Frustrating spins 1/2 on a pair of butterflies linked at the wing tips

All 8 sites have spin s = 1/2. H = Σ J Sᵢ·Sⱼ over 12 bonds:
J = 2 on 3–7, 4–8
J = 1 on 1–2, 1–3, 2–4, 5–6, 5–8, 6–7
J = x on 1–4, 2–3, 5–7, 6–8
As x rises from 0, bound the first point x* at which the ground state's total spin changes.

Bounds are rounded outwards (lower ones down, upper ones up), and the intercepts and slopes of the states' lines are rounded up.

Write H = A + xB. For x ≤ 0, Lieb–Mattis applies to the sublattices {1,4,5,7} and {2,3,6,8}, of spins 4×1/2 = 2 and 4×1/2 = 2, so S = 0. Let E be the lowest energy with S = 0, and F that of the other 4 sectors. Certified diagonalization (<0.1 s) gives, at x = 0:
S | multiplets | energy ≥ | slope ⟨B⟩ ≤
0 | 14 | −4.837 | 0.580
1 | 28 | −4.121 | 0.501
2 | 20 | −2.824 | 0.252
3 | 7 | −0.208 | 0.854
The one sector left out has energy ≥ 2.499.

Split B into solvable pieces:
  S₁·S₄ ≥ −(1/2)×(1/2 + 1) = −0.75; likewise S₂·S₃, S₅·S₇ and S₆·S₈
So B ≥ −4×0.75 = −3. By Weyl, F ≥ −4.121 − 3x while E's state at x = 0 gives E ≤ −4.836 + 0.58x, so x* ≥ 0.715/3.58 ≥ 0.199.

E and F are concave, so they lie above their chords and below their states' lines ⟨A⟩ + x⟨B⟩. The spin holds while one of E's lines is under F's chords, and has changed once one of F's lines is under E's chords.
x = 2: E ≥ −6.617 with line −1.38 − 2.617x, and F ≥ −5.466 (S = 1) with line −2.076 − 1.694x.
  −4.836 + 0.58x minus F's chord is −0.715 at 0 and 1.79 at 2, so x* ≥ 2×0.715/2.505 ≥ 0.57.
x = 1: E ≥ −4.501 with line −4.499 + 0.001x, and F ≥ −4.046 (S = 1) with line −3.519 − 0.525x.
  [0, 1] is safe: at worst, where two of E's lines meet at 0.337/0.579, −4.498 < −4.078.
  [1, 2] is safe: at worst, where two of E's lines meet at 3.119/2.618, −4.497 < −4.318.

So S = 0 for every x up to 2, and x* is larger, if it exists. Classical spins start to cant near 0.333. Further diagonalization finds a ground state with S = 0 at x = 3, 5 and 10.